Barta's bound for the Heisenberg model on a 13-site fragment of the square lattice

For 13 spins 1/2, H = Σ Sᵢ·Sⱼ over 18 bonds: 1–2, 1–4, 2–3, 2–5, 3–6, 4–5, 4–8, 5–6, 5–9, 6–7, 6–10, 7–11, 8–9, 9–10, 9–12, 10–11, 10–13, 12–13. Bound the lowest energy E with total Sᶻ = 1/2, and the step from E to the lowest energy with Sᶻ = 3/2.

Bounds are rounded outwards (lower ones down, upper ones up) unless marked “about”. Errors and the step's range come from the printed bounds.

Rotating the sublattice {2,4,6,9,11,13} by π about z (Marshall) makes every exchange element −1/2, so E ≥ min Hψ/ψ for any ψ > 0 on the 1716 configurations with 6 spins down. By Lieb–Mattis the ground state has spin (7 − 6)/2 = 1/2, so E is its energy. If a counts antiparallel bonds, ψ = 1 has Hψ/ψ = 4.5 − a. As a is at most 18 and averages 18×2×6×7/(13×12) = 126/13, −13.5 ≤ E ≤ −5.192.

Take ψ = tᵃ with t = 1.29. Exchanging an antiparallel bond's spins adds −½t^(the change in a) to the diagonal energy. The worst configuration at each a:
a | configurations | down spins of the worst | Hψ/ψ
18 | 1 | {2,4,6,9,11,13} | −4.5 − ½(2t⁻² + 4t⁻³ + 6t⁻⁴ + 2t⁻⁵ + 4t⁻⁶) ≥ −7.830
16 | 7 | {2,4,6,9,11,12} | −3.5 − ½(t² + 4t⁻² + 4t⁻³ + 4t⁻⁴ + 2t⁻⁵ + t⁻⁶) ≥ −7.577
15 | 6 | {3,4,5,7,10,12} | −3 − ½(2t + 2t⁻¹ + 4t⁻² + 6t⁻⁴ + t⁻⁶) ≥ −7.459
14 | 50 | {2,4,6,10,11,12} | −2.5 − ½(t² + 3 + t⁻¹ + 4t⁻² + 5t⁻³) ≥ −7.587
13 | 58 | {2,5,6,8,11,13} | −2 − ½(t² + 2t + 2 + 2t⁻¹ + 6t⁻²) ≥ −7.701
12 | 172 | {2,4,5,6,11,13} | −1.5 − ½(t⁶ + t + 1 + 3t⁻¹ + 6t⁻²) ≥ −7.915
11 | 272 | {3,4,5,9,11,12} | −1 − ½(3t² + 2t + 4 + 2t⁻¹) ≥ −7.562
10 | 288 | {2,4,5,9,11,12} | −0.5 − ½(t⁶ + 2t² + t + 3 + 3t⁻¹) ≥ −7.777
9 | 442 | {3…7,12} | −½(t⁶ + 2t² + 4t + 2) ≥ −7.549
8 | 204 | {1,8…12} | 0.5 − ½(t⁶ + t⁴ + t² + 2t + 2 + t⁻¹) ≥ −6.699
7 | 138 | {2,3,5,6,9,10} | 1 − ½(t⁵ + t⁴ + t³ + 4t²) ≥ −6.573
6 | 63 | {2…7} | 1.5 − ½(2t⁶ + t² + 2t + t⁻¹) ≥ −5.618
5 | 8 | {1,2,3,5,6,7} | 2 − ½(t⁶ + t⁴ + t² + 2t) ≥ −3.811
4 | 7 | {3,6,7,10,11,13} | 2.5 − ½(2t⁶ + t³ + t²) ≥ −4.014
So E ≥ −7.915. Raising t worsens the row a = 12, and lowering it a = 18. Numerically, those values of a hold 14% and 15% of the true state's weight.

For comparison, H is the sum of the stars of 2, 3 and 4 bonds around {2,4,6,9,11,13}, with the minima −(2 + 2)/4, −(3 + 2)/4 and −(4 + 2)/4, so E ≥ −2×1 − 2×1.25 − 2×1.5 = −7.5.

The eigenvector certifies −6.95946 ≤ E ≤ −6.95945. Barta's and Rayleigh's bounds, each optimized, with parameters counted after symmetry and errors relative to that upper end:
  tᵃ (1 parameter): −7.878 (13%) and −6.617 (4.9%)
  a factor per bond and site (16 parameters): −7.501 (7.8%) and −6.796 (2.3%)
  + pairs at distance 2 (31 parameters, 0.2 s): −7.307 (5.0%) and −6.894 (0.94%)
  + all pairs (42 parameters, 0.2 s): −7.225 (3.8%) and −6.919 (0.58%)
Rayleigh's best t is about 1.404, and at its unrounded value Barta's bound is about −9.6.

With 5 spins down, such functions give [−6.541, −6.205]. So by them alone the step lies between −6.541 + 6.919 = 0.378 and −6.205 + 7.225 = 1.02. That sector's eigenvector certifies [−6.23757, −6.23756], and the two eigenvectors narrow the difference to [0.72188, 0.7219].